The best order of 6 unequal ions on a ring

6 classical particles move on a circle of radius 1: 1 of kind A (charge q = 1), 3 of kind B (charge q = 2), 1 of kind C (charge q = 3) and 1 of kind D (charge q = 4). A pair at chord distance r adds qq′/r. Find the order in the ground state, and enclose its energy E₀.

Bounds, including the cost of other orders, are rounded outwards (lower ones down, upper ones up), and the closest rival's energy down and its slack up. Percentages come from the printed bounds.

Clusters first. Each pair is best off diametrically opposite, which gives AB 3 × 1, AC 1 × 1.5, AD 1 × 2, BB 3 × 2, BC 3 × 3, BD 3 × 4, CD 1 × 6. So E₀ ≥ 39.5. The sum of a triple's three such pair energies has the minimum (certified as below) ABB 4.569 (×3), ABC 6.228 (×3), ABD 7.859 (×3), ACD 10.611 (×1), BBB 6.928 (×1), BBC 9.206 (×3), BBD 11.437 (×3), BCD 14.893 (×3). Each pair lies in 4 triples, and dividing the total by 4 gives E₀ ≥ 45.02. The 15 clusters of 4, divided by 6, give 49.41. The 6 clusters of 5, divided by 4, give 53.08.

In a fixed cyclic order a pair's angle θ stays between 0 and 2π, and with r = 2 sin(θ/2) its energy has a second derivative of at least (1/8)qq′. Under shifts δ with Σqδ = 0, the pairs' Taylor terms ½ × (1/8)qq′(δ − δ′)² add up to (7/8)Σqδ², as Σq = 14. So trial angles with net torques G (per radian) bound their whole order by E ≥ E_trial − Σ (2/7)G²/q. Take ACBBBD at 0, 53.5, 117.3, 172.6, 228.2, 299.9 degrees. For each later particle, a row gives the distance, the pair energy and the torque on that particle, each calculated from the angles.
A₁ | 0.9002, 3.332604, 3.3059 | 1.708, 1.170953, 0.3567 | 1.9958, 1.002089, 0.0324 | 1.8257, 1.095489, −0.245 | 1.0015, 3.993965, −3.4519
C₂ | 1.0569, 5.677105, 4.5603 | 1.7241, 3.479989, 1.0229 | 1.9979, 3.003212, 0.0695 | 1.6735, 7.170478, −2.3461
B₃ | 0.9281, 4.309702, 4.1131 | 1.6473, 2.42827, 0.836 | 1.9995, 4.00103, −0.0454
B₄ | 0.9328, 4.288288, 4.0667 | 1.7922, 4.46379, 1.1055
B₅ | 1.1713, 6.82984, 4.7262
particle | G | slack
A₁ | 0.0019 | 1.0×10⁻⁶
C₂ | −0.0007 | 4.7×10⁻⁸
B₃ | 0.0133 | 2.5×10⁻⁵
B₄ | −0.0038 | 2.1×10⁻⁶
B₅ | 0.001 | 1.4×10⁻⁷
D₆ | −0.0117 | 9.8×10⁻⁶
The rows' pair energies sum to 10.5951 + 19.330784 + 10.739002 + 8.752078 + 6.82984. The minimum for ACBBBD is therefore in [56.246765, 56.246804].

trial for ACBBBD | lower | upper | gap/E₀
equal spacing | 53.9 | 56.7 | 5.0%
equilibrium rounded to 5° | 55.80 | 56.31 | 0.91%
equilibrium rounded to 1° | 56.224 | 56.250 | 0.046%
equilibrium rounded to 0.1° | 56.246765 | 56.246804 | 6.9×10⁻⁵%
Measured from the final upper bound, the cluster bounds leave 30%, 20%, 12% and 5.6%.

The closest rival, ABCBBD, taken at 0, 45.3, 109, 173, 229, 300.7, has the torques 0.0023, −0.0252, 0.0118, 0.0076, −0.0029, 0.0064, so it can't go below its energy less its slack, 56.25533 − 0.00012 = 56.25521. Certifying all 10 orders (up to rotation and reflection) at their equilibria, in interval arithmetic, took 0.02 s.
rank | order | spacings, each to the nearest degree | E, at least
1 | ACBBBD | 54, 64, 55, 56, 72, 60 | 56.246795
2 | ABCBBD | 45, 64, 64, 56, 72, 59 | 56.25531
3 | ABBCBD | 45, 55, 64, 65, 72, 59 | 56.2666
4 | ABDBBC | 45, 71, 72, 56, 64, 52 | 56.2790
5 | ABBDBC | 44, 55, 72, 72, 65, 52 | 56.2943
6 | ABCBDB | 44, 63, 65, 72, 71, 44 | 56.3160
7 | ABBBCD | 45, 55, 55, 64, 82, 59 | 56.3189
8 | ABBBDC | 44, 55, 55, 72, 82, 52 | 56.3440
9 | ABBCDB | 44, 55, 64, 82, 71, 44 | 56.373
10 | ABBDCB | 44, 55, 72, 82, 64, 44 | 56.377
The first equilibrium's energy is at most 56.246796. So 56.246795 ≤ E₀ ≤ 56.246796, and the ground state is ACBBBD. Any inequivalent order costs at least 0.0085 more, about 0.015% of E₀.